He₂³⁺ along a magnetic field of 2.4e10 T

Nuclei of charges 2 and 2 are fixed on the z axis at −0.1 and 0.1, at distances r₁ and r₂ from the electron. In atomic units the nonrelativistic electron has H = ½(p + A)² − 50000 − 2/r₁ − 2/r₂, with A = 50000(−y, x, 0), so B = 100000, and the lowest Landau level is at 0. In the 3D continuum, enclose E, the lowest level with L_z = −3.

Bounds, including those on constants and percentages, are rounded outwards (lower ones down, upper ones up), as are the least and greatest depths. Gaps and percentages come from the printed numbers.

A share 0.0022 of p²/2 holds the united charge's level n = 4 at −0.5/0.0022, and lowers the Landau level by 200000(1 − √0.9978) ≈ 220, so E ≥ −448.

The Landau level n costs 100000n. Let Vₙ(z) be the attraction's element between levels 0 and n. A unit charge at the origin has V₀ = √50000·[(15 − 18ζ² + 12ζ⁴ − 8ζ⁶)g + 30ζ − 16ζ³ + 8ζ⁵]/48, with ζ = √50000·|z| and g = √π exp(ζ²) erfc ζ. That peaks at (5/16)√(50000π) ≤ 123.9, where (Vₙ/V₀)² = 1/16, 9/640 and 5/1024 for n = 1, 2, 3, and falls as 1/|z| − 0.00004/|z|³. On n ≥ 1, a computed matrix norm gives 1/r ≤ 0.43n√B, so the attraction uses at most 4·0.43/√100000 ≤ 0.0055 of those levels' cost. Completing the square on them puts E between the lowest levels of the 1D wells V₀ (of all the nuclei) and
  W = V₀ + Y/0.9945,  Y = Σ Vₙχₙ over all n ≥ 1.
Freezing z gives χₙ = Vₙ/(100000n), and Schur's test allows the smoothed χₙ = (100000n + ½p_z²)⁻¹Vₙ. The table's Y is summed from unrounded Vₙ.
z | axial attraction | V₀ | V₁ | V₂ | frozen Y | smoothed Y
0 | 40.0 | 39.8 | 0.0788 | 3.7e-4 | 6.2e-8 | 6.2e-8
0.1 | ∞ | 258 | 61.9 | 29 | 0.044 | 0.038
0.10225 | 899 | 246 | 54.0 | 23 | 0.033 | 0.030
0.1045 | 454 | 221 | 39.4 | 14 | 0.017 | 0.017
0.109 | 232 | 171 | 18.3 | 4.2 | 0.0034 | 0.0039
0.118 | 120 | 109 | 4.68 | 0.48 | 2.2e-4 | 2.5e-4
0.145 | 52.6 | 51.8 | 0.411 | 0.0089 | 1.7e-6 | 1.7e-6
0.28 | 16.4 | 16.4 | 0.00756 | 1.0e-5 | 5.7e-10 | 5.7e-10

The nodes of u″ = −q²u, q² = 2(depth + ε), count the levels below ε. Take ε = −85.3 with the frozen W's greatest depth in each step, and ε = −52 with V₀'s least. Start from u′(0) = 0, by symmetry, and carry q and u′/u unrounded.
z | greatest | q | final u′/u | least | q | final u′/u
0 to 0.05 | 52.8 | 8.06i | 3.08 | 39.8 | 4.94i | 1.20
0.05 to 0.07 | 75.9 | 4.34i | 3.26 | 52.6 | 1.10 | 1.14
0.07 to 0.083 | 116 | 7.84 | 2.36 | 75.6 | 6.87 | 0.521
0.083 to 0.091 | 172 | 13.2 | 0.948 | 115 | 11.2 | −0.487
0.091 to 0.097 | 240 | 17.6 | −0.910 | 171 | 15.4 | −1.93
0.097 to 0.105 | 258 | 18.6 | −3.72 | 215 | 18.1 | −4.62
0.105 to 0.111 | 216 | 16.2 | −5.42 | 152 | 14.1 | −5.99
0.111 to 0.121 | 153 | 11.6 | −7.17 | 96.6 | 9.44 | −7.33
0.121 to 0.14 | 97 | 4.84 | −8.82 | 57.1 | 3.19 | −8.74
0.14 to 0.17 | 57.3 | 7.48i | −9.68 | 35.6 | 5.73i | −10.5
Beyond 0.17 the depths 35.8 and 0 add a node if u′/u < −9.95 and −10.2. With 0 and 1 nodes in z > 0, −85.3 ≤ E ≤ −52.

With fine steps, and χ₁ to χ_N smoothed and used in the trial f(z)(|0⟩ + Σχₙ|n⟩):
N | lower | upper | gap/binding | seconds
0 | −67.8394 | −67.8325 | 0.010% | 0.6
1 | −67.8392 | −67.8346 | 0.0068% | 0.6
3 | −67.8392 | −67.8348 | 0.0065% | 0.7
10 | −67.8392 | −67.8348 | 0.0065% | 0.7
Relative gaps use the electron's binding energy at the best upper bound, 67.8348, or about 1850 eV. The adiabatic approximation, which keeps V₀ alone, has its level between −67.8368 and −67.8325. So the fine steps account for a gap of at most 0.0064%, and that approximation misses at most 0.0099% of the binding. The binding energy is overstated 6.6 times by the shared kinetic energy.

The adiabatic state has ⟨V₀⟩ ≈ 82.5 and √⟨z²⟩ ≈ 0.115 (uncertified), and rms distance from the axis √(8/100000) ≈ 0.00894.

At spacing R the nuclei repel with 4/R:
R | E from | to | total from | to
0.05 | −106.039 | −106.032 | −26.039 | −26.032
0.1 | −88.418 | −88.411 | −48.418 | −48.411
0.15 | −76.196 | −76.190 | −49.530 | −49.523
0.2 | −67.840 | −67.834 | −47.840 | −47.834
0.3 | −57.864 | −57.859 | −44.531 | −44.525
0.4 | −52.733 | −52.728 | −42.733 | −42.728
0.8 | −47.207 | −47.202 | −42.207 | −42.202
So the total has a local minimum between R = 0.1 and 0.2. A lone He⁺ with L_z = −3 has its lowest level between −44.572 and −44.567, so at R = 0.15 the ion lies at least 4.95 below that and a distant bare nucleus.